An organic radical with 14 nuclei, in a field

An electron spin 1/2 has H = 40 Sᶻ + Σ A S·I (model values, MHz) with 1 × ¹³C (I = 1/2, A = 30), 2 × ²H (I = 1, A = 6), 2 × ²H (I = 1, A = 1) and 9 × ¹⁹F (I = 1/2, A = −2). Bound the lowest energy E at M = Sᶻ + Σ Iᶻ = −13/2, 1/2 and 9/2.

Bounds are rounded outwards (lower ones down, upper ones up), and the pieces' minima and the coefficients in Hψ/ψ are rounded down. Gains and percentages come from the printed bounds.

A star of bonds has no sign problem, so by Perron–Frobenius each group's total spin K is maximal in the lowest state, K = (1/2, 2, 2, 9/2). Give each a piece A S·K + βSᶻ − μm, with m = Sᶻ + Kᶻ. These sum to H − μM if Σβ = 40 + 3μ, and then E ≥ μM + the sum of their minima. Their lower Breit–Rabi levels are −A/4 − μm − ½√(A²(K+½)² + 2Aβm + β²), or AK/2 ± β/2 − μm in the stretched states m = ±(K+½). With μ = 0, β = (34, 5, 1, 0) gives E ≥ −30.172 − 10.720 − 1.851 − 4.500 = −47.243 at every M.

Barta's bound is E ≥ min Hψ/ψ for any ψ > 0, with the off-diagonal elements made negative. View a group as 2K qubits with n up, and take ψ = Π zⁿ. To the diagonal energy, flip-flops add −Σ|A|z(2K − n)/2 with the electron up, and −Σ|A|n/(2z) with it down.

M = −13/2. The basis state Sᶻ = −1/2, Kᶻ = (1/2, 0, −2, −9/2) gives E ≤ −(40 + 30×1/2 − 1×2 + 2×9/2)/2 = −31. With μ = −2.5 the minima are:
  A = 30, β = 26, at m = 0: −7.5 − ½√(30² + 26²) ≥ −27.350
  A = 6, β = 15.5, at m = −1/2: −1.5 − 1.25 − ½√(15² − 93 + 15.5²) ≥ −12.397
  A = 1, β = 0, at m = −5/2 (stretched): 1 + 0 − 6.25 ≥ −5.250
  A = −2, β = −9, at m = −4: 0.5 − 10 − ½√(10² − 144 + 9²) ≥ −12.542
So E ≥ −27.350 − 12.397 − 5.250 − 12.542 + 16.25 = −41.289. With z = (2.09, 1.46, 0.11, 0.165), Hψ/ψ is at least:
  electron up, Σn = 2: −40.575 + 46.35n₁ + 7.38n₂ + 0.555n₃ − 0.835n₄, least at (0, 0, 0, 2): −42.245
  electron down, Σn = 3: −10 − 22.178n₁ − 5.055n₂ − 5.046n₃ − 5.061n₄, least at (1, 0, 0, 2): −42.3
So E ≥ −42.3 by Barta. Diagonalizing 25 states certifies [−36.4994, −36.4993], with ⟨Kᶻ⟩ ≈ (0.40, −0.02, −2.00, −4.48).

M = 1/2. The basis state Sᶻ = −1/2, Kᶻ = (1/2, 2, 2, −7/2) gives E ≤ −(40 + 30×1/2 + 6×2 + 1×2 + 2×7/2)/2 = −38. With μ = 0 the minima are:
  A = 30, β = 34, at m = 0: −7.5 − ½√(30² + 34²) ≥ −30.172
  A = 6, β = 5, at m = 3/2: −1.5 − ½√(15² + 90 + 5²) ≥ −10.720
  A = 1, β = 1, at m = 3/2: −0.25 − ½√(2.5² + 3 + 1²) ≥ −1.851
  A = −2, β = 0, at m = −5 (stretched): −4.5 + 0 ≥ −4.500
So E ≥ −30.172 − 10.720 − 1.851 − 4.500 = −47.243. With z = (1.9, 1.9, 2, 2.5), Hψ/ψ is at least:
  electron up, Σn = 9: −67.8 + 43.5n₁ + 8.7n₂ + 1.5n₃ + 1.5n₄, least at (0, 0, 4, 5): −54.3
  electron down, Σn = 10: −10 − 22.895n₁ − 4.579n₂ − 0.75n₃ + 0.6n₄, least at (1, 4, 4, 1): −53.611
So E ≥ −54.3 by Barta. Diagonalizing 99 states certifies [−42.1374, −42.1373], with ⟨Kᶻ⟩ ≈ (0.45, 1.98, 2.00, −3.48).

M = 9/2. The basis state Sᶻ = −1/2, Kᶻ = (1/2, 2, 2, 1/2) gives E ≤ −(40 + 30×1/2 + 6×2 + 1×2 − 2×1/2)/2 = −34. With μ = 0.8 the minima are:
  A = 30, β = 29.4, at m = 0: −7.5 − ½√(30² + 29.4²) ≥ −28.503
  A = 6, β = 2, at m = 3/2: −1.5 − 1.2 − ½√(15² + 36 + 2²) ≥ −10.840
  A = 1, β = 0, at m = 3/2: −0.25 − 1.2 − ½√(2.5² + 0²) ≥ −2.700
  A = −2, β = 11, at m = 1: 0.5 − 0.8 − ½√(10² − 44 + 11²) ≥ −6.953
So E ≥ −28.503 − 10.840 − 2.700 − 6.953 + 3.6 = −45.396. With z = (1.89, 1.95, 16.7, 9.84), Hψ/ψ is at least:
  electron up, Σn = 13: −163.71 + 43.35n₁ + 8.85n₂ + 8.85n₃ + 8.84n₄, least at (0, 4, 0, 9): −48.75
  electron down, Σn = 14: −10 − 22.937n₁ − 4.539n₂ − 0.53n₃ + 0.898n₄, least at (1, 4, 4, 5): −48.723
So E ≥ −48.75 by Barta. Diagonalizing 59 states certifies [−38.9250, −38.9249], with ⟨Kᶻ⟩ ≈ (0.43, 1.96, 1.99, 0.53).

Each bound's distance from the upper end of E's enclosure, relative to that end's gain below the basis state. The last two bounds optimize a log ψ that is quadratic in the n's:
M | gain | pieces | Barta | quadratic, lower | quadratic, upper
−13/2 | 5.4993 | 87% | 105% | −36.72 (4.0%) | −36.4956 (0.067%)
1/2 | 4.1373 | 123% | 294% | −42.63 (12%) | −42.1356 (0.041%)
9/2 | 4.9249 | 131% | 199% | −39.52 (12%) | −38.9219 (0.061%)